Two bosons and an impurity in a one-dimensional trap

Two identical bosons A of mass 2 and an atom B of mass 1 move on a continuous line, each in a harmonic trap with ħ = ω = 1. Pairs repel by gδ(x − x′), with g(AA) = 0.5 and g(AB) = 5. E is the second level of even parity of the internal motion, without the centre of mass's ½.

Bounds are rounded outwards (lower ones down, upper ones up). Gaps come from the printed numbers.

In mass-scaled coordinates this is a plane oscillator, where a pair of reduced mass μ makes a δ line of strength γ = g√μ: 0.5√1 = 0.50000 for AA and 5√(2/3) = 4.0825 for AB. Each ordering fills a wedge of angle φ, with cos²φ = 1 × (2/3)/2² = 1/6 (65.91°) for AAB and cos²φ = (2/3) × (2/3)/1² = 4/9 (48.19°) for ABA. Free levels are 1, 3, 3, 5, 5, 5, 7, 7, …, and hard cores on all three pairs give 1 + 180°/48.19° in ABA, so 3 ≤ E ≤ 4.736.

In the free states with (2, 0) and (0, 2) quanta along and across AA, √π V = 0.50000 × [[1, 0], [0, 1/2]] + 2 × 4.0825 × [[3/8, 5/24], [5/24, 17/24]] ≈ [[3.562, 1.701], [1.701, 6.034]], with eigenvalues 2.695 and 6.901, so first order estimates 3 + 2.695/√π = 4.520.

Weinstein weakens each line by letting it act on only n Hermite modes. With G their free resolvent, each negative eigenvalue of 1/γ + G(ε) is a level lifted above ε. Take ε = 3.12 and the mode exp(−x²/2), which leaves 2.62 for the motion across. On one line G = Γ(−1.06)/2Γ(−0.56) = −2.2708. Between lines √π G = Σⱼ C(2j, j) 4⁻ʲ cos²ʲφ/(2j + 1 − ε):
AA and AB: −1/2.12 − (1/12)/0.12 + (1/96)/1.88 + (5/3456)/3.88 + 0.000211/5.88 + …, so the whole series gives G = −0.6546
AB and the other AB: −1/2.12 − (2/9)/0.12 + (2/27)/1.88 + (20/729)/3.88 + (70/6561)/5.88 + …, so G = −1.2832.
On AA and the normalized sum of the AB modes (whose coupling to AA gains √2), 1/γ + G = [[2.0000 − 2.2708, −0.9257], [−0.9257, 0.2449 − 2.2708 − 1.2832]], with eigenvalues −3.57 and −0.011. Of three free levels under 3.12, one can stay, so E ≥ 3.12. At 3.17, [[0.431, −0.754], [−0.754, −2.293]] lifts one of three, too few.

Rayleigh–Ritz with polynomials in each wedge's polar coordinates gives upper bounds. Gaps are relative to the shift from 3, about 1.12.
n | trial functions | lower | upper | gap | time
1 | hard cores | 3.12 | 4.74 | 145% | 70 ms
2 | 15 | 4.09 | 4.22 | 12% | 80 ms
4 | 45 | 4.11943 | 4.12026 | 0.074% | 90 ms
8 | 91 | 4.12003 | 4.12025 | 0.020% | 0.12 s
16 | 191 | 4.120174 | 4.120242 | 0.0061% | 0.24 s
32 | 305 | 4.120219 | 4.120241 | 0.0020% | 0.56 s
So 4.120219 ≤ E ≤ 4.120241. Eight modes give 4.028 without AA (whose trial ⟨V⟩ is 0.045) and 3.135 without AB (whose trial ⟨V⟩ is 0.485).

The same methods enclose the other low levels of this symmetry.
level | free | bounds (lower at n = 8) | all cores hard
lowest | 1 | [2.4541, 2.4553] | 1 + 180°/65.91° ≈ 3.731 in AAB
third | 3 | [4.3709, 4.3740] | 3 + 180°/65.91° ≈ 5.731 in AAB
fourth | 5 | [5.195059, 5.195068] | 1 + 360°/65.91° ≈ 6.462 in AAB
fifth | 5 | [6.03770, 6.03836] | 3 + 180°/48.19° ≈ 6.735 in ABA
sixth | 5 | [6.3061, 6.3121] | 5 + 180°/65.91° ≈ 7.731 in AAB

Scaling all couplings:
g(AA), g(AB) | lower at n = 16 | upper
0.05, 0.5 | 3.1568253 | 3.1568281
0.25, 2.5 | 3.725626 | 3.725699
1, 10 | 4.417702 | 4.417714
5, 50 | 4.6728925 | 4.6728930